Ground-state phase diagram of the 4-state Potts model on the rectangular lattice

The infinite rectangular lattice consists of the integer points (x, y), with metric R² = x² + 2y². Each site has one of 4 colours s, and H = Σ J δ(sᵢ, sⱼ), counting each pair once, with couplings labelled by symmetry class.

class | R² | example | pairs per site
1 | 1 | (0,0) to (1,0) | 1
2 | 2 | (0,0) to (0,1) | 1
8 | 11 | (0,0) to (3,1) | 2

Bound the ground-state energy per site, E₀, for all real J₁, J₂ and J₈.

With spatial averages P = ⟨δ(sᵢ, sⱼ)⟩, the energy per site is E = J₁P₁ + J₂P₂ + 2J₈P₈. An inequality that holds in every state of a small cluster can be averaged over all the cluster's symmetry images. That makes it a linear constraint on these moments in any configuration, periodic or not. Below, a, b, c, … are the values on a cluster's sites, in order, and brackets give the classes of their pairs.

On the 5-site cluster a (−1,1), b (0,1), c (0,0), d (1,0), e (2,0) [ab, cd, de in class 1; bc in 2; ea in 8], one of a = b, b = c, c = d, d = e, e ≠ a must fail. Their failure rates obey 3(1 − P₁) + (1 − P₂) + (P₈) ≥ 1, or L₁ = 3 − 3P₁ − P₂ + P₈ ≥ 0.
On the 5-site cluster a (0,0), b (1,0), c (2,0), d (−1,1), e (0,1) [ab, bc, de in 1; ea in 2; cd in 8], one of a = b, b = c, c = d, d = e, e ≠ a must fail. Their failure rates obey 3(1 − P₁) + (1 − P₈) + (P₂) ≥ 1, or L₂ = 3 − 3P₁ + P₂ − P₈ ≥ 0.

These, with the obvious P₁ ≥ 0, P₂ ≥ 0, 1 − P₂ ≥ 0, P₈ ≥ 0 and 1 − P₈ ≥ 0, enclose a polytope with 8 vertices. As E is linear, its least value at a vertex bounds E₀ from below.

vertex | k with Lₖ = 0 | P₁ | P₂ | P₈ | E
I | 1, 2 | 1 | 1 | 1 | J₁ + J₂ + 2J₈
II | 1, 2 | 1 | 0 | 0 | J₁
III | – | 0 | 1 | 0 | J₂
IV | – | 0 | 0 | 1 | 2J₈
V | – | 0 | 1 | 1 | J₂ + 2J₈
VI | – | 0 | 0 | 0 | 0
VII | 1 | 2/3 | 1 | 0 | (2J₁ + 3J₂)/3
VIII | 2 | 2/3 | 0 | 1 | (2J₁ + 6J₈)/3

Periodic structures realize these:
I: colour 1 everywhere.
II: colour 1 where y ≡ 0 mod 2; otherwise colour 2 (2-site cell).
III: colour 1 where x ≡ 0 mod 2; otherwise colour 2 (2-site cell).
IV: colour 1 where x + y ≡ 0 mod 2; otherwise colour 2 (2-site cell).
V: colour 1 where x ≡ 0 mod 3; colour 2 for 2; otherwise colour 3 (3-site cell).
VI: colour 1 where x − y ≡ 0 mod 3; colour 2 for 2; otherwise colour 3 (3-site cell).
VII: colour 1 where x ≡ 0, 1, 2 mod 6; otherwise colour 2 (6-site cell).
VIII: colour 1 where x + 3y ≡ 0, 1, 2 mod 6; otherwise colour 2 (6-site cell).

As all 8 are realized, the bound is always exact. A realized vertex is a ground state wherever no adjacent vertex (in brackets) is lower, for example:
II: J₂ + 2J₈ ≥ 0 (I), J₁ ≤ 0 (VI), 3J₂ ≥ J₁ (VII), 6J₈ ≥ J₁ (VIII).
III: J₈ ≥ 0 (V), J₂ ≤ 0 (VI), J₁ ≥ 0 (VII).
IV: J₂ ≥ 0 (V), J₈ ≤ 0 (VI), J₁ ≥ 0 (VIII).
V: J₁ ≥ 0 (I), J₈ ≤ 0 (III), J₂ ≤ 0 (IV).
VI: J₁ ≥ 0 (II), J₂ ≥ 0 (III), J₈ ≥ 0 (IV).
VII: J₁ + 6J₈ ≥ 0 (I), J₁ ≥ 3J₂ (II), J₁ ≤ 0 (III).
VIII: J₁ + 3J₂ ≥ 0 (I), J₁ ≥ 6J₈ (II), J₁ ≤ 0 (IV).

The last table starts from the box in which each moment has its own range, and admits the Lₖ by cluster size. It counts the region's vertices and those that a structure realizes. The searches whose results were kept took under 0.01 s, with candidate clusters and inequalities already listed.

inequalities | vertices | realized | relative volume
none | 8 | 6 | 1.13
up to 5 sites | 8 | 8 | 1.00